Young-diagram inequalities for the SU(3) ladder with unequal legs

For each n ∈ ℤ, the sites aₙ and bₙ have three states (colours), P swaps two sites, and

H = Σₙ [−2 P(aₙ, aₙ₊₁) + P(bₙ, bₙ₊₁) + 3 P(aₙ, bₙ)].

Bound the ground-state energy per cell, e, in exact rationals.

Bounds and percentage ranges are rounded outwards (lower ends down, upper ends up). The gap and percentages come from the printed bounds.

Averaged over n, let x = ⟨P(aₙ, aₙ₊₁)⟩, y = ⟨P(bₙ, bₙ₊₁)⟩ and z = ⟨P(aₙ, bₙ)⟩, so that e = −2x + y + 3z. A block here is two groups of sites, with one coupling inside each and one between them. The sum P(A) of all swaps in a group equals Σ(column − row) over the boxes of its Young diagram, which has at most three rows and is written by row lengths. The swaps across are P(A; B) = P(A ∪ B) − P(A) − P(B), and α⊗β → γ gives the diagrams of A, B and A ∪ B. A block's lowest level, averaged over its images under the lattice's symmetries, is a linear inequality on the means, and a linear program combines these.

Single bonds give x ≤ 1, y ≥ −1 and z ≥ −1, so e ≥ −2 − 1 − 3 = −6. Such blocks of three gain nothing in x, y and z alone.

Blocks of four sites:
- P(b₁, a₂, b₃; b₂) is least for [21]⊗[1] → [211], at −2 − 0 = −2, so 2y + z ≥ −2 (the last optimum had −3).
Then e = −2x + (1/2)(2y + z) + (5/2)z ≥ −2 − 1 − 5/2 = −11/2 = −5.5. An optimal point is x = 1, y = −1/2, z = −1. Such blocks of five or six gain nothing in x, y and z alone.

Bring in the uncoupled p = ⟨P(aₙ, bₙ₊₁) + P(bₙ, aₙ₊₁)⟩/2, q = ⟨P(aₙ, bₙ₊₂) + P(bₙ, aₙ₊₂)⟩/2, r = ⟨P(aₙ, aₙ₊₂)⟩ and t = ⟨P(bₙ, bₙ₊₂)⟩, which must cancel in the end:
- −2P(a₁, a₃; a₂) + P(a₁, a₃) is least for [11]⊗[1] → [21], at −2(0 + 1) + (−1) = −3, tied with [2]⊗[1] → [3], so −4x + r ≥ −3.
- 3P(a₁, b₂, a₃; b₁, b₃) − P(a₁, b₂, a₃) is least for [21]⊗[2] → [221], at 3(−2 − 0 − 1) − 0 = −9, tied with [3]⊗[11] → [311] and [3]⊗[2] → [32], so 6y + 6z − 2p + 6q − r ≥ −9.
- P(a₁, a₂, a₃; b₁, b₂, b₃) + 2P(b₁, b₂, b₃) is least for [111]⊗[111] → [222], at (−3 + 3 + 3) + 2×(−3) = −3, tied with four others, so 4y + 3z + 4p + 2q + 2t ≥ −3.
- 3P(b₁, a₂, b₃; b₂) − P(b₁, a₂, b₃) is least for [21]⊗[1] → [211], at 3(−2 − 0) − 0 = −6, tied with [3]⊗[1] → [31], so 6y + 3z − 2p − t ≥ −6.
- P(a₁, a₂; b₁, b₂) is least for [11]⊗[2] → [211], at −2 + 1 − 1 = −2, tied with [2]⊗[11] → [211] and [2]⊗[2] → [22], so z + p ≥ −1.
- −2P(a₁, b₁; a₃) + P(a₁, b₁) is least for [11]⊗[1] → [21], at −2(0 + 1) + (−1) = −3, tied with [2]⊗[1] → [3], so z − 2q − 2r ≥ −3.
Then e = (1/2)(−4x + r) + (3/50)(6y + 6z − 2p + 6q − r) + (1/25)(4y + 3z + 4p + 2q + 2t) + (2/25)(6y + 3z − 2p − t) + (97/50)z + (3/25)(z + p) + (11/50)(z − 2q − 2r) ≥ −3/2 − 27/50 − 3/25 − 12/25 − 97/50 − 3/25 − 33/50 = −134/25 = −5.36. An optimal point is x = 99/100, y = −19/50, z = −1, p = 0, q = 1/25, r = 24/25, t = 18/25.

All two-group blocks of up to six among seven consecutive sites (ordered a₁, b₁, a₂, …), with 10 unknowns, stay at −134/25. The uncoupled p, q, r and t were picked with hindsight, by trying subsets of the means in this program's certificate.

From above, take products of antisymmetrized blocks. A swap is −1 inside one, and between blocks its mean is the chance of equal colours. Periods of 1, 2, 3 and 4 cells were searched.
- Single sites, repeated every two cells: give colour 1 to a₁, a₂, colour 2 to b₁ and colour 3 to b₂. Then x = 1, y = 0 and z = 0, so e ≤ −2.
- Pairs, repeated every cell: antisymmetrize a₁b₁ in colours {1, 2}. Then x = 1/2, y = 1/2 and z = −1, so e ≤ −7/2 = −3.5.
- Up to three sites: nothing lower was found.

Numerically, weighted clusters of 9 sites certify e ≥ −4.284 (1 s), and a matrix-product state of bond dimension 32 certifies e ≤ −4.169 (2 s). The gap between the rational bounds −134/25 and −7/2 is 1.86, about 38% of the best upper bound's depth below the infinite-temperature energy of 2/3. By the numerical bounds, the rational lower bound's own error is 57 to 65% of that gap.

The matrix-product state has x = 0.742, y = −0.312, z = −0.791, p = −0.005, q = 0.314, r = 0.639 and t = 0.570 (uncertified). Its excess over −134/25 is the sum of each inequality's slack times its multiplier:

inequality | slack | multiplier | product
−4x + r ≥ −3 | 0.671 | 1/2 | 0.336
6y + 6z − 2p + 6q − r ≥ −9 | 3.637 | 3/50 | 0.218
4y + 3z + 4p + 2q + 2t ≥ −3 | 1.127 | 1/25 | 0.045
6y + 3z − 2p − t ≥ −6 | 1.195 | 2/25 | 0.096
z ≥ −1 | 0.209 | 97/50 | 0.405
z + p ≥ −1 | 0.204 | 3/25 | 0.024
z − 2q − 2r ≥ −3 | 0.303 | 11/50 | 0.067

These products, from the rounded means, add up to 1.191.

With coupling J on the z bonds, e = −2x + y + Jz. Leaving out the uncoupled pairs, the inequalities above give:

J | optimal x, y, z | e ≥
0 to 1/2 | 1, −1, 0 | −3
1/2 to 8 | 1, −1/2, −1 | −5/2 − J